Nine spin-polarized electrons on Haldane's sphere at 2l = 24 with V₃ repulsion

N = 9 spin-polarized electrons share the 25 orbitals of one Landau level on a sphere, a finite shell with l = 12. That is the value 2l = 3 N − 3 of Laughlin's ν = 1/3 state. With n_m the number of pairs of angular momentum 2l − m (m odd), and Haldane's pseudopotentials V_m as coefficients,
H = n₃.
Bound the ground-state energy E.

Bounds are rounded outwards (lower ones down, upper ones up). Gaps come from the printed numbers.

The 12 numbers n_m ≥ 0 sum to 36. Spread evenly over the pair states they give 5.16, the mean energy of all 2,042,975 states. The occupations 1100000000001111001110000 of the L_z orbitals give E ≤ 2.54. An unrestricted determinant (0.3 s) gives E ≤ 2.08. The best vector in 45,207 occupation states (5 s) gives E ≤ 1.24. Gaps to the best upper bound are given as shares of the 3.92 gained below that mean.

Minimizing ⟨H⟩ over mean n_m, under conditions that every state obeys, bounds E from below. The rank-k density multipole has the square G_k = 9 + 2 Σ R_k(m) n_m ≥ 0, where the 6j symbol in R_k(m) = 25(−1)^m{12 12 24−m; 12 12 k} makes it a polynomial in x = (24 − m)(25 − m)/312 − 1: R₁ = x, R₂ = (312 x² + x − 104)/207.
The G_k with k ≤ 8 leave the bound at the trivial 0. So does the full linear program, which leaves a gap of 32%.

For cubic O, O†O + OO† has no three-body part, so it constrains the n_m too. Its positivity for O = a†a†a† (T1: 31 blocks up to 4×4, 60 ms) leaves the bound as it is. Adding O = a†a†a (T2: 35 blocks up to 12×12, 0.2 s) leaves the bound as it is. In all, 0.00 ≤ E ≤ 1.24. The lower bound doesn't even rule out a zero-energy state.

The mean n_m for m ≤ 19 at each optimum, and the structure factor from all the unrounded n_m (uncertified):
m | x | spread evenly | linear program | best trial
1 | 0.77 | 5.64 | 4.12 | 4.77
3 | 0.48 | 5.16 | 0 | 1.24
5 | 0.22 | 4.68 | 16.86 | 7.27
7 | −0.02 | 4.20 | 2.34 | 3.61
9 | −0.23 | 3.72 | 2.71 | 5.79
11 | −0.42 | 3.24 | 1.68 | 4.29
13 | −0.58 | 2.76 | 0 | 2.41
15 | −0.71 | 2.28 | 3.27 | 2.55
17 | −0.82 | 1.80 | 2.84 | 1.96
19 | −0.90 | 1.32 | 2.17 | 0.98
G_k/9 for k = 1, …, 12, linear program: 0.74, 0, 0, 1.42, 2.11, 0.06, 0, 0, 1.15, 2.10, 1.47, 0.52.
Best trial: 0.08, 0.26, 1.14, 1.08, 0.69, 0.54, 0.46, 0.49, 0.77, 1.33, 1.09, 0.72.

With the same H and other fluxes:
2l | E ≥ | E ≤
22 | 0.41 | 1.63
23 | 0.02 | 1.48
24 | 0.00 | 1.24
25 | 0.00 | 1.03
The cusp E(23) + E(25) − 2E(24) lies between −2.46 and 2.51, which leaves its sign open.